Barta bounds for the odd (1,1) level of charges 2 and −1 in a plane at R = 20

An electron in ℝ² has H = −½Δ − 2/r_A + 1/r_B in atomic units, with A and B fixed 20 apart. With ξ = (r_A+r_B)/20 and η = (r_B−r_A)/20, the odd (1,1) state is y f(ξ)g(η), y being the coordinate across the axis, where f has one node and g has one node. We enclose its energy E without any integral.

Bounds are rounded outwards (lower ones down, upper ones up). Gaps come from the printed bounds.

For E = −(1/200)p², 2r_Ar_B(H−E) acts on fg as the sum of
X = −(ξ²−1)∂² − 3ξ∂ + p²(ξ²−1) − 20ξ and Y = −(1−η²)∂² + 3η∂ + p²(1−η²) − 60η.
X's second eigenvalue α and Y's second β grow with p and cancel at this level, so α + β ≥ 0 at some p proves E ≥ −(1/200)p². Barta's inequality, applied between the nodes, keeps them within the ranges of Xf/f and Yg/g for trial functions with the right numbers of nodes. These ratios have poles unless Xf and Yg vanish at the nodes.

From below, take p = 4.817, t = (ξ−1)/(ξ+1) in [0,1), and f = (ξ+1)^(0.576) e^(−4.817ξ)h(t). Then Xf/f has the term (9.634×2.076 − 20)ξ ≥ 0.000184, and the rest is −6.4132 − 0.6198t − [t(1−t)²h″ + (1.5 − 20.116t − 0.652t²)h′]/h. Put h = (t−0.07438)exp(∫v dt) with v = ℓ + (t−0.07438)(−0.0001), where ℓ ≈ −0.0013 has the least degree that makes Xf vanish at 0.07438. That makes the rest
13.7555 + 0.0018t − 0.0009t² + 0.0002t³ − (2×10⁻⁷)t⁴ − (1×10⁻⁸)t⁵,
which runs from 13.7555 at t = 0 to 13.7567 at 1. Adding the ξ term's 0.000184, α ≥ 13.755.
Put g = (η−0.8899)exp(∫v dη) with v = ℓ + (η−0.8899)(−1.0189 + 0.3666η), where ℓ ≈ 6.4151 has the least degree that makes Yg vanish at 0.8899. Then Yg/g = 23.2035 − 60η − 23.2035η² − (1−η²)(52.2645 − 18.9646η + 7.1778η² − 0.9863η³ + 0.1344η⁴) + 3η(7.3219 − 1.3451η + 0.3666η²) − (−16.4555 − 12.0971η + 2.0378η² − 0.7332η³), the last bracket coming from differentiating the factor (η−0.8899). That is
−12.6056 − 6.9727η + 15.8100η² − 16.1454η³ + 7.0434η⁴ − 0.9863η⁵ + 0.1344η⁶,
whose turning and end values are 34.4866 at η = −1, −13.7464 at 0.52, −13.7346 at 0.78, −13.7351 at 0.86 and −13.7221 at 1. So β ≥ −13.747, α + β ≥ 0.008, and E ≥ −(1/200)(4.817)² ≥ −0.116018. Here and below, coefficients are shown rounded, but each step and value uses the exact ones.

From above, take p = 4.73, and f = (ξ+1)^(0.61) e^(−4.73ξ)h(t). Then Xf/f has the term (9.46×2.11 − 20)ξ ≤ −0.0394, and the rest is −6.686 − 0.677t − [t(1−t)²h″ + (1.5 − 19.7t − 0.72t²)h′]/h. Put h = (t−0.076)exp(∫v dt) with v ≈ 0.010, which makes Xf vanish at 0.076. That makes the rest
13.036 + 0.289t − 0.013t² − 0.0001t³,
which runs from 13.036 at t = 0 to 13.312 at 1. Adding the ξ term's −0.0394, α ≤ 13.28.
Put g = (η−0.89)exp(∫v dη) with v = ℓ + (η−0.89)(−4.7 + 5.12η), where ℓ ≈ 6.421 has the least degree that makes Yg vanish at 0.89. Then Yg/g = 22.373 − 60η − 22.373η² − (1−η²)(103.196 − 186.085η + 194.277η² − 94.790η³ + 26.214η⁴) + 3η(10.604 − 9.257η + 5.12η²) − (−23.830 − 2.603η + 9.4η² − 10.24η³)
= −56.993 + 160.501η − 150.625η² − 65.695η³ + 168.063η⁴ − 94.790η⁵ + 26.214η⁶,
whose turning and end values are −13.356 at η = −1, −164.012 at −0.64, −13.368 at 0.65, −14.229 at 0.88 and −13.325 at 1. So β ≤ −13.32, α + β ≤ −0.04, and E ≤ −(1/200)(4.73)² ≤ −0.1118.

At p = 4.817, α's floor 13.755 becomes −21.02 with the node 0.07438 at 0.06438, 9.22 with the node 0.07438 at 0.08438 and 13.755 without the coefficient −0.0001. At p = 4.817, β's floor −13.747 becomes −28.75 with the node 0.8899 at 0.8399, −120.62 with the node 0.8899 at 0.9399, −14.64 without the coefficient −1.0189 and −14.32 without the coefficient 0.3666. Without (ξ+1)^(0.576), Xf/f would fall like −5.549ξ and give no bound.

Tuning p, the nodes and the polynomials in the two exponents, of the listed degrees in t and η, gives these bounds on E. It starts from a fit to the finite-difference results below. The slack is how far the floors lie under α and β at the true p.
degrees | lower | upper | gap/(−E) | slack under α, β | time
1, 1 | −0.119 | −0.010 | 94% | 2×10⁻⁵, 0.6 | 0.1 s
1, 2 | −0.117 | −0.089 | 24% | 2×10⁻⁵, 0.06 | 0.1 s
2, 3 | −0.1160 | −0.1131 | 2.5% | <10⁻⁶, 0.009 | 0.1 s
2, 4 | −0.11593 | −0.11549 | 0.38% | <10⁻⁶, 0.001 | 0.1 s
3, 5 | −0.115925 | −0.115829 | 0.083% | <10⁻⁶, 0.001 | 0.1 s
4, 7 | −0.1159223 | −0.1159144 | 0.0068% | <10⁻⁶, 0.0002 | 0.2 s
5, 9 | −0.11592181 | −0.11592152 | 0.00025% | <10⁻⁶, 5×10⁻⁶ | 0.2 s

Finite differences, uncertified, give E ≈ −0.115922 and α = −β ≈ 13.74, with f vanishing at t ≈ 0.074 and g vanishing at η ≈ 0.890.